The spinless Salpeter equation for a particle of mass 1 in the Pöschl–Teller well

In the continuum in three dimensions (ħ = c = 1), H = √(p² + 1) + V(r), with V = −0.4 sech²(0.1r). Bound the lowest level E for ℓ = 0, 1 and 2. Gaps are relative to the binding energy below 1.

Bounds are rounded outwards (lower ones down, upper ones up). Gaps and other percentages come from the printed numbers.

Two local substitutes for the root give lower bounds. One is Herbst's inequality, which in the sector ℓ is |p| ≥ C/r with C = 2Γ(ℓ/2 + 1)²/Γ(ℓ/2 + ½)². It's applied after √(p² + 1) ≥ s|p| + √(1 − s²) for any s in [0, 1]. The other uses that the square root is operator monotone: for any φ(r), 1 + p² ≥ M = 1 + φ′ + (2ℓ + 2)φ/r − φ², so H ≥ V + √M if M ≥ 0. From above, the root lies below each tangent (1 + p² + μ²)/(2μ), which gives a Schrödinger operator, and Ritz's method can take it exactly in momentum space. All bounds are proved in interval arithmetic. Brackets show the gap to the best bound on the other side.

For ℓ = 0, where the binding energy is about 0.281 (uncertified):
- With C = 2/π and s = 0.23, V + 0.23C/r ≥ −0.318, with its minimum at r ≈ 2.7, and the mass adds about 0.9732, so E ≥ 0.655 (23%).
- φ = 9r/(100 + r²) gives M = 1 + 27/(100 + r²) − 99r²/(100 + r²)² and E ≥ 0.7132 (2.2%), tightest at r ≈ 4.5.
- φ = 1.6r/(100 + r²) + 0.69r/√(100 + r²) gives M = 1 + 2.07/√(100 + r²) + 4.8/(100 + r²) − 0.4761r²/(100 + r²) − 2.898r²/(100 + r²)^(3/2) − 5.76r²/(100 + r²)² and E ≥ 0.7179 (0.54%), tightest at r ≈ 3.9.
- The best φ solves a Klein–Gordon problem: a validated node count shows 1 + p² ≥ max(0.719362 − V, 0)², so E ≥ 0.719362 (0.022%).
- The nonrelativistic tangent μ = 1 adds 1 to the level of p²/2 + V, at most −0.2781264, so E ≤ 0.721874 (0.89%).
- The tangent μ = 1.055 adds about 1.0014336 to the level of p²/2.11 + V, at most −0.2810349, so E ≤ 0.720399 (0.37%).
- The radial function e^(−0.35r) has ⟨V⟩ ≈ −0.3277495 and ⟨p²⟩ = 0.1225, so Jensen's inequality would put its kinetic term below 1.0594811. Its momentum density, ∝ p²/(p² + 0.1225)⁴, gives about 1.0563417, so E ≤ 0.728593 (3.3%).
- Polynomials of 4, 6 and 8 terms times e^(−r) give E ≤ 0.71997830, 0.71942312 and 0.71942302 (1.2 s).
So 0.719362 ≤ E ≤ 0.71942302, a gap of 0.022%. The last Ritz step gained 0.16% of that.

For ℓ = 1, where the binding energy is about 0.210 (uncertified):
- With C = π/2 and s = 0.34, V + 0.34C/r ≥ −0.2102, with its minimum at r ≈ 4.4, and the mass adds about 0.9404, so E ≥ 0.730 (29%).
- φ = 0.0935r e^(−0.05r) gives M = 1 + 0.4675e^(−0.05r) − 0.004675r e^(−0.05r) − 0.00874225r²e^(−0.1r) and E ≥ 0.7862 (1.7%), tightest at r ≈ 4.2.
- φ = 0.12r e^(−0.05r) − 0.43r/(20 + r) gives M = 1 + 0.6e^(−0.05r) − 0.006r e^(−0.05r) − 0.0144r²e^(−0.1r) − 2.15/(20 + r) + 0.1032r²e^(−0.05r)/(20 + r) + 0.43r/(20 + r)² − 0.1849r²/(20 + r)² and E ≥ 0.7878 (0.98%), tightest at r ≈ 5.6.
- The best φ gives E ≥ 0.789785 (0.034%).
- The nonrelativistic tangent μ = 1 adds 1 to the level of p²/2 + V, at most −0.2054436, so E ≤ 0.794557 (2.3%).
- The tangent μ = 1.084 adds about 1.0032546 to the level of p²/2.168 + V, at most −0.2120330, so E ≤ 0.791222 (0.68%).
- The radial function r e^(−0.43r) has ⟨V⟩ ≈ −0.2885741 and ⟨p²⟩ = 0.1849, so Jensen's inequality would put its kinetic term below 1.0885312. Its momentum density, ∝ p⁴/(p² + 0.1849)⁶, gives about 1.0852764, so E ≤ 0.796703 (3.3%).
- Polynomials of 4, 6 and 8 terms times r e^(−0.8r) give E ≤ 0.7899135, 0.7898580 and 0.7898570 (1.8 s).
So 0.789785 ≤ E ≤ 0.7898570, a gap of 0.034%. The last Ritz step gained 1.4% of that.

For ℓ = 2, where the binding energy is about 0.147 (uncertified):
- With C = 8/π and s = 0.41, V + 0.41C/r ≥ −0.1108, with its minimum at r ≈ 5.9, and the mass adds about 0.9121, so E ≥ 0.801 (36%).
- φ = 0.089r e^(−0.05r) gives M = 1 + 0.623e^(−0.05r) − 0.00445r e^(−0.05r) − 0.007921r²e^(−0.1r) and E ≥ 0.8453 (5.4%), tightest at r ≈ 4.1.
- φ = 0.1216r e^(−0.05r) − 0.523r/(20 + r) gives M = 1 + 0.8512e^(−0.05r) − 0.00608r e^(−0.05r) − 0.01478656r²e^(−0.1r) − 3.661/(20 + r) + 0.1271936r²e^(−0.05r)/(20 + r) + 0.523r/(20 + r)² − 0.273529r²/(20 + r)² and E ≥ 0.8516 (1.1%), tightest at r ≈ 5.7 and 16.
- The best φ gives E ≥ 0.853136 (0.048%).
- The nonrelativistic tangent μ = 1 adds 1 to the level of p²/2 + V, at most −0.1400250, so E ≤ 0.859975 (4.7%).
- The tangent μ = 1.11 adds about 1.0054505 to the level of p²/2.22 + V, at most −0.1506381, so E ≤ 0.854813 (1.1%).
- The radial function r² e^(−0.48r) has ⟨V⟩ ≈ −0.2482735 and ⟨p²⟩ = 0.2304, so Jensen's inequality would put its kinetic term below 1.1092340. Its momentum density, ∝ p⁶/(p² + 0.2304)⁸, gives about 1.1060700, so E ≤ 0.857797 (3.2%).
- Polynomials of 4, 6 and 8 terms times r² e^(−0.8r) give E ≤ 0.85322312, 0.85320624 and 0.85320598 (1.9 s).
So 0.853136 ≤ E ≤ 0.85320598, a gap of 0.048%. The last Ritz step gained 0.37% of that.

The step from ℓ = 0 to ℓ = 1 is therefore between 0.07036 and 0.07050.